The Neumann gap of a polyomino of 20 squares

· A B · · C ·
· D E F G H I
J K L M N · ·
· · O P · · ·
Q R S · · · ·
T · · · · · ·

With ∂ψ/∂n = 0 on the boundary of these 20 unit squares, the continuum −∇² has λ₁ = 0. Bound λ₂. Where does the comparison with a graph lose?

Bounds are rounded outwards (lower ones down, upper ones up). Widths come from the printed bounds.

Let m be the mean of ψ on a square. Over adjacent pairs, Σ(m − m′)² ≤ ∫|∇ψ|², and the variance within the squares is at most ∫|∇ψ|²/π². Adding the variances between and within them gives 1/λ₂ ≤ 1/a + 1/π², where a is the gap of the squares' graph Laplacian.

Dropping AD, KL, LM, MN and OP leaves a tree. Join every pair of squares by its path. By Cauchy–Schwarz, 20/a is at most the largest total length of the paths through one link.

link | smaller side | sizes | each side's summed distances to it | total length
EF | CFGHIMNP | 8, 12 | 14, 30 | 8×12 + 12×14 + 8×30 = 504
EL | LOQRST | 6, 14 | 15, 31 | 6×14 + 14×15 + 6×31 = 480
LO | OQRST | 5, 15 | 10, 45 | 5×15 + 15×10 + 5×45 = 450
OS | QRST | 4, 16 | 6, 60 | 4×16 + 16×6 + 4×60 = 400
FG | CGHIN | 5, 15 | 6, 45 | 5×15 + 15×6 + 5×45 = 390
RS | QRT | 3, 17 | 3, 76 | 3×17 + 17×3 + 3×76 = 330
GH | CHI | 3, 17 | 2, 61 | 3×17 + 17×2 + 3×61 = 268
DE | DJK | 3, 17 | 3, 46 | 3×17 + 17×3 + 3×46 = 240
QR | QT | 2, 18 | 1, 93 | 2×18 + 18×1 + 2×93 = 240
DK | JK | 2, 18 | 1, 63 | 2×18 + 18×1 + 2×63 = 180
FM | MP | 2, 18 | 1, 53 | 2×18 + 18×1 + 2×53 = 160
BE | AB | 2, 18 | 1, 49 | 2×18 + 18×1 + 2×49 = 152
QT | T | 1, 19 | 0, 111 | 19 + 111 = 130
JK | J | 1, 19 | 0, 81 | 19 + 81 = 100
CH | C | 1, 19 | 0, 79 | 19 + 79 = 98
HI | I | 1, 19 | 0, 79 | 19 + 79 = 98
MP | P | 1, 19 | 0, 71 | 19 + 71 = 90
AB | A | 1, 19 | 0, 67 | 19 + 67 = 86
GN | N | 1, 19 | 0, 65 | 19 + 65 = 84

So a ≥ 5/126 and λ₂ ≥ 0.0395. The full Laplacian has the diagonal (2, 2, 1, 3, 4, 3, 3, 3, 1, 1, 3, 4, 4, 2, 3, 2, 2, 2, 2, 1). With 0.101 taken off it, the pivots are 1.90, 1.37, 0.899, 2.17, 2.29, 2.46, 2.49, 1.39, 0.177, 0.899, 1.10, 1.71, 2.09, −0.516, 3.42, 2.68, 1.90, 1.37, 0.878, 0.0026. Only N's is negative, so a > 0.101 and λ₂ ≥ 0.0999. From above, try a bilinear ψ with these corner values:

  ·  −4  −4  −4   · −12 −12   ·
  ·  −3  −4  −4  −6 −10 −12 −13
 −2  −2  −2  −3  −5  −8 −12 −13
 −2  −2   0   0  −2  −5   ·   ·
 21  19  10   5   1   ·   ·   ·
 22  20  13  10   ·   ·   ·   ·
 23  23   ·   ·   ·   ·   ·   ·

Summed from A to T, ∫|∇ψ|² = (4 + 0 + 16 + 16 + 16 + 30 + 88 + 64 + 6 + 0 + 16 + 40 + 78 + 108 + 400 + 154 + 30 + 412 + 196 + 34)/6 = 854/3, ∫ψ² = (508 + 576 + 4768 + 280 + 388 + 744 + 1936 + 4000 + 5628 + 144 + 88 + 76 + 264 + 954 + 700 + 112 + 15144 + 8854 + 3346 + 17440)/36 = 32975/18 and ∫ψ = 0. Without its mean, ψ gives λ₂ ≤ 0.156. On triangles of diameter h, Crouzeix–Raviart elements with Liu's correction, and conforming linear ones, give these lower and upper bounds:

h | edges | lower | upper | width/upper | time
1 | 136 | 0.116 | 0.156 | 26% | 10 ms
1/2 | 512 | 0.125 | 0.141 | 11% | 20 ms
1/4 | 1984 | 0.1297 | 0.1358 | 4.5% | 40 ms
1/8 | 7808 | 0.1314 | 0.1338 | 1.8% | 0.3 s (also bounding λ₃ to λ₆)

Test each step on an accurate normalized trial state, of energy 0.1326 (uncertified). Its Σ(m − m′)² is 0.102, which is 77% of that energy. Its means carry 99.0% of the norm, and their Rayleigh quotient on the graph is 0.103, against a ≈ 0.102. The largest jumps in m are 0.14 at OS, 0.14 at RS, 0.11 at QR and 0.11 at LO.